Size consistency of a 2-RDM bound: the out-of-plane π electrons of the radical [CH]=C=NC, far from a copy

A. The radical C₃H₄N (SMILES [CH]=C=NC, with its heavy atoms numbered from the left). Bond lengths in Å: C1–C2 1.23; C2–N 1.26. We keep 3 electrons in 3 atom-centred combinations of ROHF/6-31G orbitals of the doublet, and freeze the other 26. They are 1 = p(C1), 2 = p(C2), 3 = p(N).

B is a copy of A, with orbitals 4, 5 and 6.

H = Σ h_pq E_pq + ½ Σ (pq|rs)(E_pq E_rs − δ_qr E_ps), where E_pq = a_p†a_q + b_p†b_q, and a and b annihilate up and down electrons. Our bounds are for this finite model, defined by these rounded integrals, with h_pq = h_qp, (pq|rs) = (qp|rs) = (rs|pq) and all others zero. All energies are in millihartree.
h11 = −859, h22 = −1080, h33 = −1045, h44 = −859, h55 = −1080, h66 = −1045, h12 = −171, h13 = 24, h23 = −163, h45 = −171, h46 = 24, h56 = −163
(11|11) = 611, (11|22) = 349, (11|33) = 198, (22|22) = 653, (22|33) = 349, (33|33) = 686, (44|44) = 611, (44|55) = 349, (44|66) = 198, (55|55) = 653, (55|66) = 349, (66|66) = 686
(12|12) = 6, (13|13) = 1, (23|23) = 4, (45|45) = 6, (46|46) = 1, (56|56) = 4
(11|12) = −8, (11|13) = 12, (11|23) = −8, (22|12) = −10, (22|13) = 3, (22|23) = −6, (33|12) = −9, (33|13) = 12, (33|23) = −8, (44|45) = −8, (44|46) = 12, (44|56) = −8, (55|45) = −10, (55|46) = 3, (55|56) = −6, (66|45) = −9, (66|46) = 12, (66|56) = −8
(12|13) = −1, (13|23) = −1, (45|46) = −1, (46|56) = −1

A and B are so far apart that they don't interact, but we treat them as one system, so N = 6. Does the error of a lower bound add over the two, and how cheaply can we bound the energy E of the lowest singlet to within 0.15, using no density matrix that covers a whole molecule? The variational 2-RDM (two-electron reduced density matrix) lower bound, or bootstrap, is a semidefinite program. Its unknowns are the one- and two-body moments (expectation values), and it minimizes ⟨H⟩ under conditions that the true state meets. The moments that it finds, the minimizer, need not be those of any state. They can be taken real, and averaged over spin rotations, the changes of orbitals' signs that leave H unchanged and a common phase of A's orbitals. We start with the sum rules ⟨N⟩ = 6, ⟨E_pq N⟩ = 6⟨E_pq⟩ and ⟨S²⟩ = 0, and with ⟨O†O⟩ ≥ 0 for every O that removes two electrons (the P condition), adds two (Q) or moves one (G). At each step we try further conditions, going on to larger ones, up to a limit, if none gains much. We shortlist them by their results, and from that list keep the cheapest that meets the target, or else the cheapest that gains at least nine tenths as much as the best.

For orbital 1, say, α1 = a1†a1, β1 = b1†b1, α1′ = 1 − α1, n1 = E11, S1 is its spin, and s1 projects on single occupation. A configuration lists the number of electrons in each orbital. The upper bound comes from a trial state, here the lowest singlet eigenvector, at −4882.618. Its main configurations, with their weights rounded down, are 111111 33.2%, 021111 8.0%, 111021 8.0%, 102111 6.1%, 111102 6.1%, 111201 3.8%. Numbers are computed in floating point unless they are called proved. Proved bounds are rounded outwards. Unproved energies and gains can be off by 1 in their last digit, as we round them so that they add up. Working uses the printed numbers, an expectation value given without working uses the unrounded moments, and a 0 may be a small number rounded.

The best way to share the electrons is A with 3 electrons and spin ½, at −2441.309, and B with 3 electrons and spin ½, at −2441.309. On each alone, P, Q and G leave gaps of 1.414 and 1.414, which add up to 2.828. H has no terms that link A and B, so equally good minimizers can differ in the moments that do, and a difference or violation there may cost no energy.

Step 1. P, Q and G give −4888.867, which leaves a gap of 6.249. We show a few of the moments, rounded, in units of 10⁻⁴. We mostly pick ones that differ a lot from the trial state's, or that a test below depends on.
moment | meaning | trial state | minimizer
S1·S2 | spin correlation of p(C1) of A and p(C2) of A | −2991 | −3146
S1·S3 | spin correlation of p(C1) of A and p(N) of A | 1439 | 1300
S2·S3 | spin correlation of p(C2) of A and p(N) of A | −2773 | −2930
S2·S5 | spin correlation of p(C2) of A and p(C2) of B | −156 | 45
S4·S6 | spin correlation of p(C1) of B and p(N) of B | 1439 | 1300
E31 | an electron from p(C1) of A to p(N) of A | −58 | −66
E64 | an electron from p(C1) of B to p(N) of B | −58 | −66
Against the trial state, the minimizer changes the terms of H that move no electrons by −9.33. Among the others, it saves most on moving an electron from p(C1) of A to p(N) of A (−0.22), then an electron from p(C1) of B to p(N) of B (−0.22), then a pair from p(C1) of A to p(C2) of A (−0.07).

From the trial state to the minimizer, A's mean number of electrons goes 3.0000 → 3.0000, its variance 0.0000 → 0.0009 and its squared spin 0.7500 → 0.6864. A's energy changes by −3.1245, and B's by −3.1245.

At each step we separately build a bound on each molecule's own energy, and may reserve a numbered test for one of them, even if other kinds of test promise more. To find the other numbered tests, we scan thousands of simple inequalities at the minimizer, and pick a few that it breaks, favouring short ones with a large estimated gain.

(1) X = α1 + α2 + α3 − 1 takes integer values, so X(X − 1) ≥ 0.
⟨½X(X − 1)⟩ = ⟨1 − α1 − α2 − α3 + α1α2 + α1α3 + α2α3⟩ = 10000 − 4492 − 5130 − 5378 + 774 + 2744 + 1378 = −104, which is impossible. The trial state gives 0.

Erdahl's T2 condition is ⟨O†O + OO†⟩ ≥ 0 for any sum O of products of a creator followed by two annihilators. The three-body terms cancel.
(2) This tests the amplitude for moving an electron from p(C1) of A to p(N) of A with the T2 operators u = b2†a2a3, v = b1†a1a3 and w = b3†a1a3, writing (u,v) for ⟨u†v + vu†⟩.
(u,u) = ⟨α2β2′α3 + α2′β2α3′⟩ = ⟨β2 − α2β2 + α2α3 − β2α3⟩ = 5130 − 1905 + 1378 − 3331 = 1272
(v,v) = ⟨α1β1′α3 + α1′β1α3′⟩ = ⟨β1 − α1β1 + α1α3 − β1α3⟩ = 4492 − 722 + 2744 − 1877 = 4637
(w,w) = ⟨α1α3β3′ + α1′α3′β3⟩ = ⟨β3 + α1α3 − α1β3 − α3β3⟩ = 5378 + 2744 − 1877 − 1431 = 4814
(u,v) = ⟨−a1†b2†b1a2⟩ = −2097
(u,w) = ⟨−a2†b3†b2a1⟩ = −1024
(v,w) = ⟨b3†b1 − b3†b1α1 − b3†b1α3⟩ = −33 − 392 − 423 = −848
For O = 6u + 3v + 2w, (O,O) = 36(1272) + 9(4637) + 4(4814) + 36(−2097) + 24(−1024) + 12(−848) = −3463, which is impossible. The trial state gives 3234.

T1 is like T2, but for products of three annihilators. Braces limit O to some orbitals. Doublet or quartet limits O to that spin. The Brillouin conditions are ⟨[H, E_pq]⟩ = 0, which holds in any eigenstate.
A condition's cost is its number of Lagrange multipliers: one for an equation or inequality, and r(r + 1)/2 for each spin block with r rows, which makes 2034 for P, Q and G. Its least eigenvalue is that of its matrix at the current minimizer, in the moments' units, with a row for each distinct product of operators. Its gain is the rise in the bound when we add it and solve again.
We usually include T1 or T2 on one whole molecule, drawn at random. To search for good orbitals for another condition, we estimate the gains of many choices, solve with up to three of the most promising, and list the best. Other candidates may just take the orbitals of a numbered test. In all we solve with 14 conditions, and list 9.
condition | cost | least eigenvalue | gain
(1) alone | 1 | – | 3.379
Brillouin conditions | 15 | – | 0.000
(1) for every choice of orbitals | 20 | – | 3.379
doublet T1 on {4,5,6} | 36 | −75 | 3.585
T1 on {1,2,3} | 37 | −105 | 4.810
T1 on {4,5,6} | 37 | −105 | 4.810
T2 on {1,2} | 39 | 391 | 0.000
(2) for every choice of orbitals | 120 | – | 1.586
T2 on {1,2,3} | 423 | −147 | 4.778
Nothing comes from the Brillouin conditions, since P, Q and G are the same in any orbitals, so that no rotation of the minimizer can lower its energy. We keep T1 on {1,2,3}, and the gap falls to 1.439.

Step 2.
moment | meaning | trial state | minimizer
s5 | p(C2) of B singly occupied | 6246 | 6419
s6 | p(N) of B singly occupied | 7836 | 7857
S2·S5 | spin correlation of p(C2) of A and p(C2) of B | −156 | −115
E64 | an electron from p(C1) of B to p(N) of B | −58 | −57
E54E65 | electrons from p(C1) of B to p(C2) of B and from p(C2) of B to p(N) of B | 3651 | 3904

A's mean number of electrons goes 3.0000 → 2.9999, its variance 0.0000 → 0.0001 and its squared spin 0.7500 → 0.7499. A's energy changes by +0.006, and B's by −1.445.

(3) This tests the amplitude for moving an electron from p(C1) of B to p(N) of B with the T1 operators u = a5a6b6, v = a4b5a6 and w = a4a6b6.
(u,u) = ⟨α5α6β6 + α5′α6′β6′⟩ = ⟨1 − α5 − α6 − β6 + α5α6 + α5β6 + α6β6⟩ = 268
(v,v) = ⟨α4β5α6 + α4′β5′α6′⟩ = ⟨1 − α4 − β5 − α6 + α4β5 + α4α6 + β5α6⟩ = 3917
(w,w) = ⟨α4α6β6 + α4′α6′β6′⟩ = ⟨1 − α4 − α6 − β6 + α4α6 + α4β6 + α6β6⟩ = 804
(u,v) = ⟨−a5†b6†b5a4⟩ = −1010
(u,w) = ⟨−a5†a4 + a5†a4α6 + a5†a4β6⟩ = 210
(v,w) = ⟨b6†b5 − b6†b5α4 − b6†b5α6⟩ = −240
For O = 18u + 4v − 3w, (O,O) = 324(268) + 16(3917) + 9(804) + 144(−1010) − 108(210) − 24(−240) = −5620, which is impossible. The trial state gives 23.4.

(4) Let F be the part of H on molecule B.
Diagonalizing it for each number of electrons and spin that can occur there, and rounding down to eighths, shows that F is at least: (0, 0) 0, (1, ½) −1261.375, (2, 0) −2097, (2, 1) −1973.875, (3, ½) −2441.375, (3, 3/2) −2099, (4, 0) −2365.875, (4, 1) −2092.875, (5, ½) −1646.5, (6, 0) −456.
With X = n4 + n5 + n6 − 3 and T = S4 + S5 + S6, it follows that F ≥ L = −2459.875 − 134 X + 228 X² + 24 T². This is a subsystem constraint.
As plain numbers, the minimizer has ⟨F⟩ = −2442.75, ⟨X⟩ = 0.0001, ⟨X²⟩ = 0.0001 and ⟨T²⟩ = 0.7499, so ⟨F − L⟩ = −2442.75 + 2459.875 + 134(0.0001) − 228(0.0001) − 24(0.7499) ≈ −0.88, which is impossible. The trial state gives 0.57. Mixing in 0.88/1.45 ≈ 61% of the trial state would repair it, so alone it can close at most that much of the gap.

Three sets in braces give the orbitals for each of O's three factors.
We solve with 14 conditions, and list 7.
condition | cost | least eigenvalue | gain
(3) alone | 1 | – | 0.727
(4) alone | 1 | – | 0.873
T1 on {6}{4,5}{4,6} | 16 | −19 | 0.890
doublet T1 on {4,5,6} | 36 | −34 | 1.438
T1 on {4,5,6} | 37 | −34 | 1.438
T2 on {1,2} | 39 | 396 | 0.000
T2 on {4,5,6} | 423 | −42 | 1.436
We keep doublet T1 on {4,5,6}, and the gap falls to 0.001.

We can ask that a few orbitals have a positive reduced density matrix, with only the electron numbers and spins that the other orbitals can complete. Its higher moments are new unknowns, shared with any other condition on those orbitals.
In place of our additions, the density matrices of {1,2,3} and {4,5,6} would treat each molecule exactly, cost 210 and leave 0.000. Since H conserves A's number of electrons, we could also fix it with further sum rules, and take the least of the bounds for all possible numbers. For those nearest the trial state's, P, Q and G alone then give −4462.763 for 2, −4888.486 for 3 and −4462.763 for 4.

T2′ extends T2 by letting each of its two squares add its own single annihilators, on any of the same orbitals, to O.
Our two additions cost 73, and meet the target. Leaving out each addition in turn would lose 2.663 and 1.438. For comparison, P, Q and G would leave 0.001 with all of T1 at a cost of 2695, or 0.000 with all of T2′ at a cost of 30201.

For the conditions that we kept, the Lagrange multipliers write H as a constant plus terms with nonnegative expectation values (a sum-of-squares certificate, too long to print). Rounding them and the trial state, checking in exact arithmetic and rounding the result outwards proves −4882.619 ≤ E ≤ −4882.617.
Evaluating the certificate in the trial state shows where the remaining gap is, rounded so as to add up: 0.001 in G. The other conditions have under 0.001 each.